TM gap above band 1 of a hexagonal photonic crystal of round rods, with plane group p6mm

Light in the plane of an infinite crystal obeys −∇²E = (2πν)² εE, for the field perpendicular to the plane, where ν is 1 over the vacuum wavelength. The cell is spanned by two unit vectors 120° apart. With centres in fractional coordinates, ε = 12 in a disc of radius 0.31 centred at (0, 0); and ε = 1 elsewhere. Bound max ν₁(k) and min ν₂(k) over the Brillouin zone.

Bounds, including that on |k|, are rounded outwards (lower ones down, upper ones up). So are the percentages that bound gap/midgap, which come from the printed bounds on ν.

Wave vectors are listed in the reciprocal basis, so exp(2πi G·r) is periodic for integers G = (h, j), and |G|² = (4/3)[h² + hj + j²]. The discs fill f = π×0.31²/(√3/2) ≈ 0.3486 of the cell. So ε has mean 4.835 and Fourier coefficients 11 × f F S, where F = 2J₁(x)/x at x = 2π|G| × radius, and S is the mean of exp(−2πi G·r) over the centres. These are the first few, with each entry calculated from unrounded values:

G | G² | x | F | S | coefficient
(1, 0) | 4/3 | 2.25 | 0.488 | 1 | 1.870
(1, 1) | 4 | 3.90 | −0.013 | 1 | −0.050
(2, 0) | 16/3 | 4.50 | −0.103 | 1 | −0.393
(2, 1) | 28/3 | 5.95 | −0.096 | 1 | −0.369
(3, 0) | 12 | 6.75 | −0.024 | 1 | −0.092
(2, 2) | 16 | 7.79 | 0.051 | 1 | 0.197
(3, 1) | 52/3 | 8.11 | 0.061 | 1 | 0.235

Write [g] for a function's matrix in the kept plane waves. Ritz's method, with [ε], gives upper bounds. By Cauchy–Schwarz, multiplication by a positive g is at least the operator that is [1/g]⁻¹ on those waves and 0 on the rest. Apply that to g = c − ε, with a constant c > 12. The omitted waves then decouple and see ε = c. So replacing [ε] by c − [1/g]⁻¹ gives lower bounds, so long as each omitted wave has |k + G|² ≥ cν².

For example, at k = (1/2, 0) keep the two waves with |k + G|² = 1/3, the next having 1. The better standing wave puts 0.3486 + 0.1700 of its square in the discs, so ν₁² ≤ (1/3)/(0.5186×12 + 0.4814×1), or ν₁ ≤ 0.223. For ν = 0.2, c ≈ 25.00, and the replacement's larger eigenvalue is c − 1/(0.5186×0.076923 + 0.4814×0.041667) ≈ 8.320, at most |k|²/ν² ≈ 8.333. So ν₁ ≥ 0.2 there.

Symmetry and time reversal leave 1/12 of the zone, a triangle with corners Γ = (0, 0), M = (1/2, 0) and K = (1/3, 1/3). There |k| ≤ 0.667, so c = (least omitted |G| − 0.667)²/0.43², rounded down, serves up to ν = 0.43. Where a coarse search puts the edges:

waves | next G² | c | ν₁ at K | ν₂ at M | time
13 | 16/3 | 14.5 | [0.209, 0.222] | [0.263, 0.309] | 5 ms
43 | 52/3 | 66.1 | [0.22022, 0.22094] | [0.3001, 0.3027] | 8 ms
121 | 48 | 212 | [0.22077, 0.22091] | [0.30194, 0.30235] | 25 ms
349 | 388/3 | 619 | [0.220868, 0.220893] | [0.302221, 0.302300] | 0.2 s

With 349 waves, the symmetry points and corners have:

k | vacuum ν² | ν₁ | ν₂
Γ | 0, 4/3 (×6) | [0.000, 0.001] | [0.402, 0.403]
M | 1/3 (×2) | [0.207, 0.208] | [0.302, 0.303]
K | 4/9 (×3) | [0.220, 0.221] | [0.335, 0.336]

The quadratic form is convex in k. So on a triangle, the top Ritz value in the centre's lowest state is greatest at a corner, and bounds ν₁ from above. Five triangles give ν₁ ≤ 0.2391:

corners | its ν there
Γ, (1/4, 0), (1/6, 1/6) | 0.0161, 0.1285, 0.1481
(1/6, 1/6), (1/3, 1/12), (1/4, 1/4) | 0.1489, 0.1842, 0.2047
(1/4, 0), M, (1/6, 1/6) | 0.1315, 0.2360, 0.1471
(1/4, 1/4), (1/3, 1/12), K | 0.2022, 0.1917, 0.2391
(1/3, 1/12), M, K | 0.1966, 0.2128, 0.2357

For ν₂, take the lower-bound form, replace it by its tangent in k at the centre, and add a large penalty, of rank one, on its own lowest state there. The least eigenvalue is then at most ν₂², and concave in k, so it's least at a corner. Five triangles give ν₂ ≥ 0.2817:

corners | its ν there
Γ, (1/4, 0), (1/6, 1/6) | 0.3968, 0.3553, 0.3470
(1/6, 1/6), M, K | 0.3336, 0.2817, 0.3112
(1/4, 0), (1/3, 1/12), (1/6, 1/6) | 0.3558, 0.3202, 0.3501
(1/4, 0), (3/8, 0), (1/3, 1/12) | 0.3550, 0.3216, 0.3220
(3/8, 0), M, (1/3, 1/12) | 0.3209, 0.2909, 0.3216

Now bisect the worst cell repeatedly, each half keeping its parent's bound if that is better.

triangles | max ν₁ ≤ | min ν₂ ≥ | gap/midgap ≥ | time
1 + 1 | 0.2686 | 0.2677 | not proved | 0.1 s
5 + 5 | 0.2391 | 0.2817 | 16.3% | 0.6 s
20 + 20 | 0.2212 | 0.3020 | 30.8% | 2.2 s
80 + 80 | 0.2209 | 0.3022 | 31.0% | 9.6 s

So 0.2209 < ν < 0.3022 has no TM mode. Conversely ν₁ ≥ 0.220868 at K and ν₂ ≤ 0.3023 at M, which encloses both edges and limits the ratio to 31.2%. Before rounding, the cutoff's uncertainty in those two levels makes up nearly all of the enclosures' combined width. Those two Ritz states hold 98% and 85% of their electric energy where ε = 12.

TE modes fill this gap: band 1 runs from 0 at Γ to above 0.337 at K.

With 151 waves and other sizes:

radius | max ν₁ | min ν₂
0.265 | [0.236, 0.238] | [0.351, 0.352]
0.295 | [0.225, 0.226] | [0.317, 0.318]
0.325 | [0.216, 0.217] | [0.287, 0.289]
0.355 | [0.209, 0.210] | [0.262, 0.263]

Raising ε anywhere lowers every frequency, so 0.238 < ν < 0.262 stays free of TM modes even if each radius errs independently by up to 0.045.